Local energies for the transverse-field Ising model on an open chain of four sites

The bonds ⟨ij⟩ are 1–2, 2–3, 3–4. With Pauli matrices, H = Σ J ZᵢZⱼ − Σ h Xᵢ. Enclose the lowest eigenvalue E₀ for
  (a) J = −1; h = 1
  (b) J = −1; h = 3
  (c) J = −1 on 2–3 and 1 elsewhere; h = 1 on sites 1, 4 and 2 elsewhere

Bounds are rounded outwards (lower ones down, upper ones up). Percentages come from the rounded numbers as printed.

(a) No off-diagonal element is positive, so by Perron–Frobenius some ground state is nonnegative and has every symmetry. Up to the site permutation (1 4)(2 3), and flipping all spins, the amplitudes (with their weights) are ψ₁ on ↑↑↑↑ (2), ψ₂ on ↓↑↑↑ (4), ψ₃ on ↑↓↑↑ (4), ψ₄ on ↓↓↑↑ (2), ψ₅ on ↓↑↓↑ (2), ψ₆ on ↓↑↑↓ (2). The weight w counts the configurations that share an amplitude. H is symmetric for the squared norm Σ wψ², and ⟨H⟩ = Σ wψ(Hψ)/Σ wψ². On the amplitudes, H acts as
  (Hψ)₁ = −3ψ₁ − 2ψ₂ − 2ψ₃
  (Hψ)₂ = −ψ₁ − ψ₂ − ψ₄ − ψ₅ − ψ₆
  (Hψ)₃ = −ψ₁ + ψ₃ − ψ₄ − ψ₅ − ψ₆
  (Hψ)₄ = −2ψ₂ − 2ψ₃ − ψ₄
  (Hψ)₅ = −2ψ₂ − 2ψ₃ + 3ψ₅
  (Hψ)₆ = −2ψ₂ − 2ψ₃ + ψ₆
The row sums are −7, −5, −3, −5, −1, −3, so E₀ ≥ −7 (Gershgorin).

For any positive ψ, the lowest level is a weighted average of the entry-by-entry ratios Hψ/ψ, as the overlap of ψ with that nonnegative ground state shows. So the least ratio is a lower bound (Barta), while ⟨H⟩ is an upper bound. ψ = (5, 3, 2, 3, 2, 2) gives Hψ = (−25, −15, −10, −13, −4, −8), with ratios of about −5, −5, −5, −4.33, −2, −4. The least gives E₀ ≥ −5, and ⟨H⟩ = (−250 − 180 − 80 − 78 − 16 − 32)/(50 + 36 + 16 + 18 + 8 + 8) = −159/34 ≤ −4.6764.

ψ = (16, 9, 6, 8, 4, 6) gives Hψ = (−78, −43, −28, −38, −18, −24), with ratios of about −4.875, −4.78, −4.67, −4.75, −4.5, −4. The least gives E₀ ≥ −39/8 = −4.875, and ⟨H⟩ = (−2496 − 1548 − 672 − 608 − 144 − 288)/(512 + 324 + 144 + 128 + 32 + 72) = −1439/303 ≤ −4.7491.

ψ = (75, 40, 26, 35, 17, 23) gives Hψ = (−357, −190, −124, −167, −81, −109), with ratios of about −4.76, −4.75, −4.77, −4.77, −4.76, −4.74. The least gives E₀ ≥ −167/35 ≥ −4.7715, and ⟨H⟩ = (−53550 − 30400 − 12896 − 11690 − 2754 − 5014)/(11250 + 6400 + 2704 + 2450 + 578 + 1058) ≤ −4.7587.

Hence −4.7715 ≤ E₀ ≤ −4.7587, a gap of 0.73% of the trial energy's depth below the best unsymmetrized configuration (at −3). Numerically (uncertified) E₀ ≈ −4.7588, so the lower bound has over 99% of the slack.

(b) Now
  (Hψ)₁ = −3ψ₁ − 6ψ₂ − 6ψ₃
  (Hψ)₂ = −3ψ₁ − ψ₂ − 3ψ₄ − 3ψ₅ − 3ψ₆
  (Hψ)₃ = −3ψ₁ + ψ₃ − 3ψ₄ − 3ψ₅ − 3ψ₆
  (Hψ)₄ = −6ψ₂ − 6ψ₃ − ψ₄
  (Hψ)₅ = −6ψ₂ − 6ψ₃ + 3ψ₅
  (Hψ)₆ = −6ψ₂ − 6ψ₃ + ψ₆
The row sums are −15, −13, −11, −13, −9, −11, so E₀ ≥ −15.

ψ = (5, 4, 4, 4, 3, 4) gives Hψ = (−63, −52, −44, −52, −39, −44), with ratios −12.6, −13, −11, −13, −13, −11. The least gives E₀ ≥ −13, and ⟨H⟩ = (−630 − 832 − 704 − 416 − 234 − 352)/(50 + 64 + 64 + 32 + 18 + 32) = −792/65 ≤ −12.1846.

ψ = (18, 15, 13, 15, 11, 13) gives Hψ = (−222, −186, −158, −183, −135, −155), with ratios of about −12.33, −12.4, −12.15, −12.2, −12.27, −11.92. The least gives E₀ ≥ −62/5 = −12.4, and ⟨H⟩ = (−7992 − 11160 − 8216 − 5490 − 2970 − 4030)/(648 + 900 + 676 + 450 + 242 + 338) ≤ −12.2489.

ψ = (89, 74, 63, 73, 54, 62) gives Hψ = (−1089, −908, −771, −895, −660, −760), with ratios of about −12.24, −12.27, −12.24, −12.26, −12.22, −12.26. The least gives E₀ ≥ −454/37 ≥ −12.2703, and ⟨H⟩ = (−193842 − 268768 − 194292 − 130670 − 71280 − 94240)/(15842 + 21904 + 15876 + 10658 + 5832 + 7688) ≤ −12.2505.

Hence −12.2703 ≤ E₀ ≤ −12.2505, a gap of 0.21% of the trial energy's depth below the best unsymmetrized configuration (at −3). Numerically E₀ ≈ −12.2506, so the lower bound has over 99% of the slack.

(c) Now
  (Hψ)₁ = ψ₁ − 2ψ₂ − 4ψ₃
  (Hψ)₂ = −ψ₁ − ψ₂ − 2ψ₄ − 2ψ₅ − ψ₆
  (Hψ)₃ = −2ψ₁ + ψ₃ − ψ₄ − ψ₅ − 2ψ₆
  (Hψ)₄ = −4ψ₂ − 2ψ₃ + 3ψ₄
  (Hψ)₅ = −4ψ₂ − 2ψ₃ − ψ₅
  (Hψ)₆ = −2ψ₂ − 4ψ₃ − 3ψ₆
The row sums are −5, −7, −5, −3, −7, −9, so E₀ ≥ −9.

ψ = (3, 3, 3, 2, 3, 5) gives Hψ = (−15, −21, −18, −12, −21, −33), with ratios −5, −7, −6, −6, −7, −6.6. The least gives E₀ ≥ −7, and ⟨H⟩ = (−90 − 252 − 216 − 48 − 126 − 330)/(18 + 36 + 36 + 8 + 18 + 50) = −531/83 ≤ −6.3975.

ψ = (7, 10, 8, 6, 10, 15) gives Hψ = (−45, −64, −52, −38, −66, −97), with ratios of about −6.43, −6.4, −6.5, −6.33, −6.6, −6.47. The least gives E₀ ≥ −33/5 = −6.6, and ⟨H⟩ = (−630 − 2560 − 1664 − 456 − 1320 − 2910)/(98 + 400 + 256 + 72 + 200 + 450) = −265/41 ≤ −6.4634.

ψ = (26, 37, 30, 22, 38, 56) gives Hψ = (−168, −239, −194, −142, −246, −362), with ratios of about −6.46, −6.46, −6.47, −6.45, −6.47, −6.46. The least gives E₀ ≥ −123/19 ≥ −6.4737, and ⟨H⟩ = (−8736 − 35372 − 23280 − 6248 − 18696 − 40544)/(1352 + 5476 + 3600 + 968 + 2888 + 6272) = −3691/571 ≤ −6.4640.

Hence −6.4737 ≤ E₀ ≤ −6.4640, a gap of 0.28% of the trial energy's depth below the best unsymmetrized configuration (at −3). Numerically E₀ ≈ −6.46410, so the lower bound has 99% of the slack.